A waveguide of width 4 with one bulge

x | 0 | 1 | 5 | 8 | 14 | 15 | 17
ceiling | 4 | 4 | 5 | 4 | 3 | 5 | 2
floor | 0 | −1 | −2 | −3 | −4 | −3 | −2

Two hard walls run straight between these heights, and level beyond them. Bound the eigenvalues λₙ of −∇² below the continuum.

Bounds are rounded outwards (lower ones down, upper ones up), and all levels with the potential V are rounded down. Gaps and percentages come from the printed numbers.

The continuum's edge is π²/16 = 0.6168503. A cross-section of width w costs at least V = π²/w², so the lowest level of −f″ + Vf is a lower bound. Trial states f(x) times the local transverse ground state instead see W = V + (π²(a² + ab + b²)/3 + (a − b)²/4)/w², where a and b are the floor's and ceiling's slopes. So every level of −f″ + Wf is an upper bound (Born–Huang).

x | w | a, b | Ww²
0 to 1 | 4 to 5 | −1, 0 | 4π²/3 + 1/4 = 13.41
1 to 5 | 5 to 7 | −1/4, 1/4 | 49π²/48 + 1/16 = 10.14
5 to 8 | 7 | −1/3, −1/3 | 10π²/9 = 10.97
8 to 14 | 7 | −1/6, −1/6 | 37π²/36 = 10.14
14 to 15 | 7 to 8 | 1, 2 | 10π²/3 + 1/4 = 33.15
15 to 17 | 8 to 4 | 1/2, −3/2 | 19π²/12 + 1 = 16.63

At the energy edge − κ², the solution that decays on the left starts with f′/f = κ. By Sturm, a level lies lower exactly if f has a node or ends with f′/f < −κ. In unit steps, integrate with each step's least V at κ = 0.63, and with its largest W at κ = 0.59. The integration carries unrounded values.

to x | w there | least V | f′/f | largest W | f′/f
1 | 5 | 0.395 | 0.498 | 0.838 | 0.715
2 | 11/2 | 0.326 | 0.406 | 0.406 | 0.502
3 | 6 | 0.274 | 0.328 | 0.335 | 0.380
4 | 13/2 | 0.234 | 0.258 | 0.282 | 0.285
5 | 7 | 0.201 | 0.190 | 0.240 | 0.199
6 | 7 | 0.201 | 0.144 | 0.224 | 0.127
7 | 7 | 0.201 | 0.109 | 0.224 | 0.072
8 | 7 | 0.201 | 0.082 | 0.224 | 0.025
9 | 7 | 0.201 | 0.058 | 0.207 | −0.037
10 | 7 | 0.201 | 0.037 | 0.207 | −0.104
11 | 7 | 0.201 | 0.018 | 0.207 | −0.187
12 | 7 | 0.201 | −0.001 | 0.207 | −0.309
13 | 7 | 0.201 | −0.019 | 0.207 | −0.544
14 | 7 | 0.201 | −0.039 | 0.207 | −1.364
15 | 8 | 0.154 | −0.110 | 0.677 | node
16 | 6 | 0.154 | −0.200 | 0.462 | –
17 | 4 | 0.274 | −0.183 | 1.039 | –

The first ends above −0.63 with no node, so no level is below 0.2199. The second has a node, so λ₁ ≤ 0.2688. These and finer steps give these levels, where with V only the first is a bound:

step | levels with V | with W
1 | 0.2285, 0.3115, 0.4422, 0.5877 | 0.2620, 0.3957, 0.5769
1/4 | 0.2326, 0.3234, 0.4597, 0.6027 | 0.2586, 0.3824, 0.5495
1/32 | 0.2338, 0.3273, 0.4656, 0.60717 | 0.2576, 0.3786, 0.5416

Cutting off a lead 1.5 widths down with a Robin wall of coefficient κ leaves a tail that costs at least its threshold minus κ². So λₙ is at least the smaller of that and the cut region's n-th level, which finite elements bound by Lehmann–Goerisch. The same functions, with tails that decay at the rate κ, give upper bounds. Binding is the edge minus the upper bound.

n | κ | lower | upper | binding/edge | gap/binding
1 | 0.6082 | 0.246790 | 0.246792 | 60.0% | 0.00054%
2 | 0.5194 | 0.346970 | 0.346972 | 43.8% | 0.00074%
3 | 0.3573 | 0.489107 | 0.489112 | 20.7% | 0.0039%
4 | 0.009413 | 0.616737 | 0.616762 | 0.014% | 28%

Neumann cuts at x = 0 and 17 leave level 5 at or above 0.8204, so exactly four levels lie below the edge. Of the binding energies of the first three, in steps of 1/32, V gives 104%, 107% and 118%, and W gives 97%, 88% and 59%.